The ground-state spin of Cr₈Cu₈ as a sawtooth ring of 8 triangles

Sites 1, 3, 5, 7, 9, 11, 13, 15 are Cr³⁺ (s = 3/2); sites 2, 4, 6, 8, 10, 12, 14, 16 are Cu²⁺ (s = 1/2). H = Σ J Sᵢ·Sⱼ over 24 bonds (model values, cm⁻¹):
J = 16 on 1–3, 1–15, 3–5, 5–7, 7–9, 9–11, 11–13, 13–15
J = 10 on 1–2, 1–16, 2–3, 3–4, 4–5, 5–6, 6–7, 7–8, 8–9, 9–10, 10–11, 11–12, 12–13, 13–14, 14–15, 15–16
Without diagonalizing, which total spin from 0 to 16 has the least energy E(S)? M is the total Sᶻ.

Bounds are rounded outwards (lower ones down, upper ones up). Differences and the percentage come from the printed bounds.

Lieb–Mattis fails on the loop 1–2–3–1, with its 3 antiferromagnetic bonds. A best collinear state turns 3, 7, 11, 15 down and frustrates 1–2, 1–16, 4–5, 5–6, 8–9, 9–10, 12–13, 13–14, for an energy −408 + 2×60 = −288 and |M| = 4. Others tie with it at |M| = 0, 1, 2 and 3. A matrix-product state certifies E(0) ≤ −378.12. Any sector with a lower bound above that is out.

Split H − 30M into solvable pieces and their symmetry images, whose minima add up to a lower bound. S(A) sums the spins on the sites A, and a ⊗ b → c gives the sizes of two spins and of their sum. M′ is a piece's own M:
  3 S₁·S(3,15) is least at 3/2 ⊗ 3 → 3/2: 3×(−6) = −18 [8 images]
  5 S(1,2,3)² − 15M′ is least at spin 1/2: 5×0.75 − 15×(1/2) = −3.75 [8 images]
Bonds in several pieces get their full J: 10 + 2×3 = 16 on 1–3 (and bonds equivalent by symmetry). The pieces' fields total 2×15 = 30 on 1, 3, 5, 7, 9, 11, 13, 15; 15 on 2, 4, 6, 8, 10, 12, 14, 16. The field missing on single spins costs at most 8×15×(1/2) = 60. Subtract the squares' s(s+1) terms, 330. The sum is −8×18 − 8×3.75 − 60 − 330 = −564, so at M = S, E(S) ≥ −564 + 30S. That reaches −378.12 at S ≈ 6.20, and excludes S ≥ 7.

A moment bound minimizes ⟨H⟩ requiring only ⟨O†O⟩ ≥ 0 for spin polynomials O of a given degree (at degree 3, scalars and vectors on connected sites), and that S² acts as S(S+1) in the moments used. Optimality adds two facts about a sector's lowest state: ⟨[H, Sᵢ·Sⱼ×Sₖ]⟩ = 0, and ⟨[O, [H, O]]⟩ ≥ 0 for O = Σ c Sᵢ·Sⱼ. Certified bounds on E(S) (costs are for S = 0), with a dash where one wasn't run:
S | multiplets | degree 1 (12 moments, <0.1 s) ≥ | degree 2 (454, 0.9 s) ≥ | + optimality (454, 1 s) ≥ | + degree 3 (1207, 4 s) ≥ | trial ≤
0 | 72,982 | −498.76 | −386.26 | −384.95 | −380.04 | −378.12
1 | 203,184 | −498.76 | −386.20 | −384.88 | −379.89 | −377.01
2 | 291,440 | −498.76 | −385.61 | −384.32 | −379.33 | −375.90
3 | 325,192 | −498.76 | −384.06 | −382.62 | −378.12 | –
4 | 307,928 | −498.76 | −376.47 | – | – | –
5 | 255,344 | −496.72 | −356.77 | – | – | –
6 | 187,824 | −486.95 | −328.66 | – | – | –
The spins not listed are already excluded.

Degree 1 removes none; degree 2 removes S = 4, 5 and 6; optimality removes none; degree 3 removes none. E(0) is enclosed to 1.92 cm⁻¹ (0.51% of 378.12). The bounds don't decide among S = 0 to 3. The trial energy for S = 1 is 1.11 cm⁻¹ above that for 0, and E(1) is enclosed to 2.88.

Uncertified, symmetrized ⟨Sᵢ·Sⱼ⟩ at S = 0 in the last relaxation (trial state in brackets), for one bond of each symmetry class: −0.17 (−0.15) on 1–2, −2.75 (−2.77) on 1–3.